Enclosing the natural occupation numbers of biuret

Biuret, C₂H₅N₃O₂, has the SMILES NC(=O)NC(N)=O, whose order numbers its heavy atoms. It is held planar, with these (y, z) in Å: N1 (−0.80, 2.09), C2 (0.04, 1.01), O3 (1.26, 1.13), N4 (−0.62, −0.22), C5 (−0.07, −1.52), N6 (1.28, −1.58), O7 (−0.83, −2.48), H on N1 (−1.80, 2.04), H on N1 (−0.36, 3.00), H on N6 (1.71, −2.49), H on N6 (1.83, −0.72). The other hydrogens lie on the outer bisectors, with N–H = 1.01 Å. Ĥ is the Coulomb Hamiltonian of 10 π electrons (44 more are frozen) in 7 orbitals: π₁² π₂² π₃² π₄² π₅² of Hartree–Fock (RHF) in cc-pVDZ, and the 2 virtual π combinations closest to the STO-3G space. Its rounded integrals define a finite-basis problem, not the continuum one. Energies are in mEh, with totals counted from E(RHF) = −391.821 Eh. The Fock levels are π₁ −641, π₂ −571 (24% on C5), π₃ −439 (54% on N1), π₄ −432 (57% on N4), π₅ −405 (49% on N6), π₆ 252 (40% on C2) and π₇ 343 (38% on C5). Percentages are uncertified weights of orbitals on atoms and, below, of vectors in excitations i → a of the RHF determinant (only the largest are listed).

ψ is the lowest of 196 ¹A′ states (in Cs), and n₁ ≥ … ≥ n₇ are the eigenvalues of its spin-summed one-electron density matrix. Given sharp floors L under its energy and β under the next level, bound them from the energies E and occupations of trial states φ: Ritz vectors in the Hartree–Fock determinant's Krylov spaces. Bounds are rounded outwards. Widths are taken from the printed bounds; other table entries, intermediate steps and diagnostics use unrounded values.

As an exception, sums of occupations come from their rounded bounds. The margin (±) from Weyl's inequality is rounded up.

The second ¹A′ level (80% π₄ → π₆), rounded down, is β = 364. A verified Cholesky factorization of Ĥ − β plus a rank-one term proves that only ψ lies below it (this step needs the whole matrix, and is not timed below). A converged Temple bound gives L ≈ −34.288. By Eckart, the angle between φ and ψ has sin²θ ≤ (E − L)/(β − L). Half of any orbital's occupation is a probability, sin²α, and no measurement separates two states by more than their angle, so α moves by at most θ. By min–max this holds for each n_k.

Krylov 2 lies 2.5528 above L, so θ ≤ arcsin √(2.5528/398.288) ≈ 0.08015. Its n₆ = 0.0264 has α = 0.1150, so ψ's lies between 2 sin²(0.1150 − θ) and 2 sin²(0.1150 + θ), in [0.002, 0.076]. Its n₅ = 1.9812 has α = 1.4738, so ψ's lies between 2 sin²(1.4738 − θ) and 2 sin²(1.4738 + θ), in [1.937, 2]. Weyl's inequality with the trace distance gives only n₆ = 0.0264 ± 0.161, which does not even prove it positive. The last column divides by the uncertified true n₆ = 0.0346.
φ | dimension | ms to find φ | E − L | θ ≤ | true θ (uncertified) | n₅ of φ | of ψ | n₆ of φ | of ψ | width/n₆
RHF | 1 | <0.1 | 34.3 | 0.298 | 0.18 | 2 | [1.827, 2] | 0 | [0, 0.173] | 5.0
Krylov 2 | 2 | 0.2 | 2.55 | 0.0802 | 0.062 | 1.9812 | [1.937, 2] | 0.0264 | [0.002, 0.076] | 2.1
Krylov 4 | 4 | 0.3 | 0.155 | 0.0198 | 0.014 | 1.9740 | [1.964, 1.983] | 0.0350 | [0.025, 0.047] | 0.64
Krylov 6 | 6 | 0.4 | 0.00636 | 0.00400 | 0.0034 | 1.9743 | [1.9725, 1.9762] | 0.0345 | [0.0324, 0.0366] | 0.12
Krylov 8 | 8 | 0.5 | 0.000241 | 0.000779 | 0.00054 | 1.9742 | [1.97382, 1.97453] | 0.0346 | [0.03416, 0.03498] | 0.024

With Krylov 8's θ ≤ 0.000779:
occupation | φ's natural orbital | in φ | α | in ψ
n₁ | 53% π₄ | 1.99713 | 1.53289 | [1.99700, 1.99725]
n₂ | 41% π₁ | 1.99583 | 1.52509 | [1.99568, 1.99597]
n₃ | 44% π₅ | 1.99520 | 1.52181 | [1.99505, 1.99536]
n₄ | 44% π₃ | 1.97624 | 1.46159 | [1.97590, 1.97658]
n₅ | 53% π₅ | 1.97418 | 1.45692 | [1.97382, 1.97453]
n₆ | 91% π₆ | 0.03457 | 0.13186 | [0.03416, 0.03498]
n₇ | 91% π₇ | 0.02685 | 0.11613 | [0.02649, 0.02722]

The weak occupations, from n₆ on, add up to [0.0606, 0.0622], while 10 less the others gives [0.0603, 0.0626]. Between 0.02 and 1.98, a common rule for choosing active orbitals, lie n₄ to n₇, and provably no others. Lowering L by 0.1 would widen n₆ to [0.026, 0.044], by 1 to [0.013, 0.066] and by 10 to [0, 0.163].

Varying C2–N4 (moving its two sides rigidly), with new orbitals, Krylov 8 gives:
C2–N4 | E − L | β − L | θ ≤ | n₅ of φ | of ψ | n₆ of φ | of ψ
1.20 Å | 0.000343 | 403 | 0.000923 | 1.9722 (π₅) | [1.97179, 1.97266] | 0.0358 (π₆) | [0.03531, 0.03630]
1.40 Å | 0.000241 | 398 | 0.000779 | 1.9742 (π₅) | [1.97382, 1.97453] | 0.0346 (π₆) | [0.03416, 0.03498]
1.50 Å | 0.000215 | 396 | 0.000738 | 1.9730 (π₃) | [1.97265, 1.97334] | 0.0350 (π₆) | [0.03457, 0.03535]
1.70 Å | 0.000190 | 395 | 0.000694 | 1.9691 (π₃) | [1.96877, 1.96946] | 0.0368 (π₆) | [0.03640, 0.03716]